A moment bootstrap for the ionic Hubbard model on the distorted diamond chain at n = 3/2

Spin-½ electrons move on an infinite one-dimensional lattice with sites A, B and C in each cell. Each cell's bonds, with the far end's cell offset in brackets, are of two types:
  α (strong sides): A–B, C–A(1), with t = 1
  β (weak sides): A–C, B–A(1), with t = 0.5
Coordination numbers are 4 for A, and 2 for B and C.

  H = −Σ_bonds t T_ij + Σ_sites [U d_i + ε n_i],

with T_ij = Σ_σ (c†_iσ c_jσ + h.c.), n_i = n_i↑ + n_i↓ and d_i = n_i↑ n_i↓. Here U = 1; ε = 1 on A; ε = −1 on B and C. There are n = 3/2 electrons per site, or 9/2 per cell, and e is the ground-state energy per site. Which families of operators raise the lower bound on e most?

Bounds on e are rounded outwards (lower ones down, upper ones up). Gaps and percentages come from the rounded bounds.

For any operators O_a, the matrix ⟨O_a† O_b⟩ is positive semidefinite. The expectation values (moments) of a ground state averaged over the symmetries of H obey this. So the least energy of all symmetric moments that do, and that have the given density, is a lower bound, which a sum of squares certifies. Sites are named by position, so B1 is site B of cell 1. The equations of motion
  [c↑(A1), H] = −0.5 [c↑(B0) + c↑(C1)] − [c↑(C0) + c↑(B1)] + c↑(A1) + n↓(A1) c↑(A1),
  [c↑(B0), H] = −[c↑(A0) + c↑(B0)] + n↓(B0) c↑(B0) − 0.5 c↑(A1)
suggest which O to try.

Positive density matrices on single bonds, kept throughout, give e ≥ −1.27500. At that optimum the amplitudes g = ⟨c†_i↑ c_j↑⟩ around site A have Σg² = 4 × 0.249² ≈ 0.248, within Pauli's limit ⟨n↑⟩(1 − ⟨n↑⟩) = 0.497 × 0.503 ≈ 0.250. Operators are taken from windows: those of radius 0 to 2, counted in bonds, around the sites A0 C0 hold 2, 6 and 9 sites. Taking as O every c_i and c†_i in the largest window gives −1.13227. That optimum has Σg² = 2 × 0.221² + 2 × 0.171² ≈ 0.156. The site is empty, spin up, spin down or doubly occupied with probabilities 0.114, 0.4025, 0.4025 and 0.081, for which Cauchy–Schwarz allows 0.4025(√0.114 + √0.081)² ≈ 0.156. Adding b_iσ = (2n_i,−σ − 1)c_iσ gives −1.10014. With windows of radius 0, 1 and 2 this bound is −1.27500, −1.11815 and −1.10014.

Upper bounds come from trial states. Uncorrelated sites, filled at random so as to minimize just the on-site terms, have energy −0.5. A Hartree–Fock state with no appreciable local spins and about equal densities on equivalent sites gives e ≤ −1.06160. Matrix-product states of bond dimension 16, 40 and 100 give e ≤ −1.06588, −1.06868 and −1.06917. A gap is the distance from a lower bound to −1.06917, relative to the energy −0.5 + 1.06917 = 0.56917 gained over the uncorrelated sites.

Each round now tries every remaining family and keeps the best. One-site operators fill the window of radius 2, and the others that of radius 1, which has 6 bonds. Here a pair i, j is a bond; a triple i, j, k is any three connected sites; l is two bonds from i; ñ_i = n_i − 1; S is the spin. Adjoints and all spin components are included. The 4-site ρ is the density matrix of the sites A0 B0 C0 A1. A ground state also has ⟨[H, O]⟩ = 0, which is tried for number-conserving O of low degree whose equation needs no new moments. Trials above a size limit were skipped. Each entry is the rise of the rounded lower bound, in percent of the distance 0.03097 from −1.10014 to the upper bound, and 0 stands for anything under 0.05.
family | new moments at first | round 1 | round 2 | round 3 | round 4
{n_i, n_i², S_i, c†_i c_j} | 155 | 0.6 | 0.3 | 2.9 | 0
{c_i c_i, c_i c_j} | 55 | 0.9 | 0 | 1.4 | 0
ñ_i c_j | 120 | 11.3 | 5.7 | 5.1 | kept
S_i c_j | 140 | 19.9 | kept | kept | kept
c†_i c_j c_j | 119 | 4.4 | 4.2 | 2.3 | not tried
S_i S_j | 25 | 0 | 0 | 0 | 0
c†_i c_j c_k | 874 | 8.1 | 14.6 | kept | kept
c†_i c_l | 63 | 0 | 0 | 0 | 0
S_i c_l | 177 | 14.5 | 14.5 | not tried | not tried
4-site ρ | 482 | 14.6 | 4.9 | 3.4 | not tried
⟨[H, O]⟩ = 0 | 0 | 1.8 | 0.7 | 1.6 | 1.7
Once c†_i c_j c_k is in, the gain from {n_i, n_i², S_i, c†_i c_j} grows from 0.3% to 2.9%.

In the ladder each row adds to those above it. The last columns are some uncertified means at one optimum. Sums and limits use their unrounded values.
added | moments | largest matrix | seconds for this solve alone | lower bound | gap | d_i on A | T_ij on α | T_ij on β | S_i·S_j on α | S_i·S_j on β | Σg² | its Cauchy–Schwarz limit
bonds only | 24 | 4 | <0.1 | −1.27500 | 36% | 0.150 | 0.996 | 0.996 | −0.066 | −0.066 | 0.248 | 0.212
c_i | 37 | 9 | <0.1 | −1.13227 | 11% | 0.081 | 0.884 | 0.684 | −0.112 | −0.086 | 0.156 | 0.156
b_i | 69 | 18 | <0.1 | −1.10014 | 5.4% | 0.133 | 0.896 | 0.588 | −0.078 | −0.110 | 0.144 | 0.219
S_i c_j | 209 | 30 | <0.1 | −1.09399 | 4.4% | 0.152 | 0.887 | 0.611 | −0.078 | −0.045 | 0.145 | 0.231
c†_i c_j c_k | 1235 | 84 | 3 | −1.08946 | 3.6% | 0.165 | 0.887 | 0.613 | −0.078 | −0.039 | 0.145 | 0.237
ñ_i c_j | 1399 | 96 | 5 | −1.08788 | 3.3% | 0.169 | 0.888 | 0.612 | −0.078 | −0.039 | 0.145 | 0.239
⟨[H, O]⟩ = 0 | 1399 | 96 | 5 | −1.08736 | 3.2% | 0.170 | 0.889 | 0.607 | −0.078 | −0.038 | 0.145 | 0.239

From the bound −1.08736 after round 4, leaving out c_i costs 0.01514; b_i costs 0.00629; c†_i c_j c_k costs 0.00465; S_i c_j costs 0.00172; ñ_i c_j costs 0.00161; ⟨[H, O]⟩ = 0 costs 0.00052.

The gap 0.01819 of the best bound splits among the terms of H by the difference of their uncertified means:
term | coefficient per site | mean in the bound | in the best trial state | part of the gap
d_i on A | 1/3 | 0.16976 | 0.17850 | 0.0029
n_i on A | 1/3 | 0.93535 | 0.93047 | −0.0016
d_i on B and C | 2/3 | 0.79091 | 0.79323 | 0.0015
n_i on B and C | −2/3 | 1.78232 | 1.78477 | −0.0016
T_ij on α bonds | −2/3 | 0.88852 | 0.88593 | 0.0017
T_ij on β bonds | −1/3 | 0.60732 | 0.56156 | 0.0153

Result: −1.08736 ≤ e ≤ −1.06917, a gap of 3.2%. The best mean-field energy found, −1.06160, is too high by 0.00757 to 0.02576.